Anticommutators of three-fermion operators for the Hubbard model on a graph of six sites and eight bonds

The number of electrons is free. H is the hopping below for each spin, plus U(n↑ − ½)(n↓ − ½) on each site. Enclose the lowest eigenvalue E₀ for
  (a) the hopping (−2c₁†c₂ − c₁†c₃ − 2c₂†c₄ − c₂†c₅ − c₃†c₅ − c₃†c₆ − c₄†c₆ − c₅†c₆ + h.c.), with U = 8, 8, 8, 8, 32, 8 site by site
  (b) the hopping (−c₁†c₂ − 4c₁†c₃ − c₂†c₄ − c₂†c₅ − c₃†c₅ − c₃†c₆ − 4c₄†c₆ − c₅†c₆ + h.c.), with U = 24, 24, 24, 24, 8, 24 site by site
  (c) the hopping (−4c₁†c₂ − 4c₁†c₃ − 4c₂†c₄ − 2c₂†c₅ − 4c₃†c₅ − c₃†c₆ − 4c₄†c₆ − 4c₅†c₆ + h.c.), with U = 8
  (d) the hopping (−4c₁†c₂ − 3c₁†c₃ − 4c₂†c₄ − c₂†c₅ − 3c₃†c₅ − 3c₃†c₆ − 3c₄†c₆ − 3c₅†c₆ + h.c.), with U = 8

Bounds are rounded outwards (lower ones down, upper ones up). Percentages come from the rounded numbers as printed.

(a) For the annihilator χ of one site and spin, let ζ = 2n − 1 for the opposite spin there. Let η be (U/8)ζχ plus each neighbour's annihilator times a share of that bond's hopping. Then η†η + ηη† is the number r², the sum of the squared coefficients. With A = rχ + η and B = rχ − η, A†A + BB† = 2r(r + K), where K is the site's shares of the bonds plus half its interaction. So K ≥ −r. Take
  at c₁, η = ζc₁ − c₂ − (1/2)c₃, r² = 1 + 1 + 1/4 = 9/4
  at c₂, η = ζc₂ − c₁ − c₄ − (1/2)c₅, r² = 1 + 1 + 1 + 1/4 = 13/4
  at c₃, η = ζc₃ − (1/2)c₁ − (1/2)c₆, r² = 1 + 1/4 + 1/4 = 3/2
  at c₄, η = ζc₄ − c₂ − (1/2)c₆, r² = 1 + 1 + 1/4 = 9/4
  at c₅, η = 4ζc₅ − (1/2)c₂ − c₃ − c₆, r² = 16 + 1/4 + 1 + 1 = 73/4
  at c₆, η = ζc₆ − (1/2)c₃ − (1/2)c₄, r² = 1 + 1/4 + 1/4 = 3/2
Each bond's two shares add up to its hopping, so H is the sum of the K over sites and spins, and E₀ ≥ −2(3/2 + √13/2 + √6/2 + 3/2 + √73/2 + √6/2) = −6 − 2√6 − √13 − √73 ≥ −23.0486.

For an upper bound, use a product of dimers, between which hopping has mean 0. A dimer with hopping t and repulsions U and U′ has the ground-state energy −√(4t² + (U + U′)²/16), and a lone electron has −U/4. Take the dimers 1–2, 3–5 and 4–6. Then E₀ ≤ −√(16 + 16) − √(4 + 100) − √(4 + 16) = −4√2 − 2√5 − 2√26 ≤ −20.3270.

Hence −23.0486 ≤ E₀ ≤ −20.3270, a gap of 117% of the trial energy's depth below the level of separate atoms (at −18). Numerically (uncertified) E₀ ≈ −21.4106, so the lower bound has 60% of the slack.

(b) Take
  at c₁, η = 3ζc₁ − (1/2)c₂ − 2c₃, r² = 9 + 1/4 + 4 = 53/4
  at c₂, η = 3ζc₂ − (1/2)c₁ − (1/2)c₄ − (1/2)c₅, r² = 9 + 1/4 + 1/4 + 1/4 = 39/4
  at c₃, η = 3ζc₃ − 2c₁ − c₅ − (1/2)c₆, r² = 9 + 4 + 1 + 1/4 = 57/4
  at c₄, η = 3ζc₄ − (1/2)c₂ − 2c₆, r² = 9 + 1/4 + 4 = 53/4
  at c₅, η = ζc₅ − (1/2)c₂, r² = 1 + 1/4 = 5/4
  at c₆, η = 3ζc₆ − (1/2)c₃ − 2c₄ − c₅, r² = 9 + 1/4 + 4 + 1 = 57/4
So E₀ ≥ −2(√53/2 + √39/2 + √57/2 + √53/2 + √5/2 + √57/2) = −√5 − √39 − 2√53 − 2√57 ≥ −38.1410.

Take the dimers 1–3, 2–5 and 4–6. Then E₀ ≤ −√(64 + 144) − √(4 + 64) − √(64 + 144) = −8√13 − 2√17 ≤ −37.0906.

Hence −38.1410 ≤ E₀ ≤ −37.0906, a gap of 21% of the trial energy's depth below the level of separate atoms (at −32). Numerically E₀ ≈ −37.3240, so the lower bound has 78% of the slack.

(c) Take
  at c₁, η = ζc₁ − 2c₂ − 2c₃, r² = 1 + 4 + 4 = 9
  at c₂, η = ζc₂ − 2c₁ − 2c₄ − c₅, r² = 1 + 4 + 4 + 1 = 10
  at c₃, η = ζc₃ − 2c₁ − 2c₅ − (1/2)c₆, r² = 1 + 4 + 4 + 1/4 = 37/4
  at c₄, η = ζc₄ − 2c₂ − 2c₆, r² = 1 + 4 + 4 = 9
  at c₅, η = ζc₅ − c₂ − 2c₃ − 2c₆, r² = 1 + 1 + 4 + 4 = 10
  at c₆, η = ζc₆ − (1/2)c₃ − 2c₄ − 2c₅, r² = 1 + 1/4 + 4 + 4 = 37/4
So E₀ ≥ −2(3 + √10 + √37/2 + 3 + √10 + √37/2) = −12 − 4√10 − 2√37 ≥ −36.8147.

Take the dimers 1–3, 2–4 and 5–6. Then E₀ ≤ −√(64 + 16) − √(64 + 16) − √(64 + 16) = −12√5 ≤ −26.8328.

Hence −36.8147 ≤ E₀ ≤ −26.8328, a gap of 67% of the trial energy's depth below the level of separate atoms (at −12). Numerically E₀ ≈ −32.8298, so the upper bound has 60% of the slack.

(d) Take
  at c₁, η = ζc₁ − (3/2)c₂ − c₃, r² = 1 + 9/4 + 1 = 17/4
  at c₂, η = ζc₂ − (5/2)c₁ − (5/2)c₄ − (1/2)c₅, r² = 1 + 25/4 + 25/4 + 1/4 = 55/4
  at c₃, η = ζc₃ − 2c₁ − 2c₅ − (3/2)c₆, r² = 1 + 4 + 4 + 9/4 = 45/4
  at c₄, η = ζc₄ − (3/2)c₂ − c₆, r² = 1 + 9/4 + 1 = 17/4
  at c₅, η = ζc₅ − (1/2)c₂ − c₃ − c₆, r² = 1 + 1/4 + 1 + 1 = 13/4
  at c₆, η = ζc₆ − (3/2)c₃ − 2c₄ − 2c₅, r² = 1 + 9/4 + 4 + 4 = 45/4
So E₀ ≥ −2(√17/2 + √55/2 + 3√5/2 + √17/2 + √13/2 + 3√5/2) = −6√5 − √13 − 2√17 − √55 ≥ −32.6844.

Take the dimers 1–3, 2–4 and 5–6. Then E₀ ≤ −√(36 + 16) − √(64 + 16) − √(36 + 16) = −4√5 − 4√13 ≤ −23.3664.

Hence −32.6844 ≤ E₀ ≤ −23.3664, a gap of 82% of the trial energy's depth below the level of separate atoms (at −12). Numerically E₀ ≈ −28.9386, so the upper bound has 60% of the slack.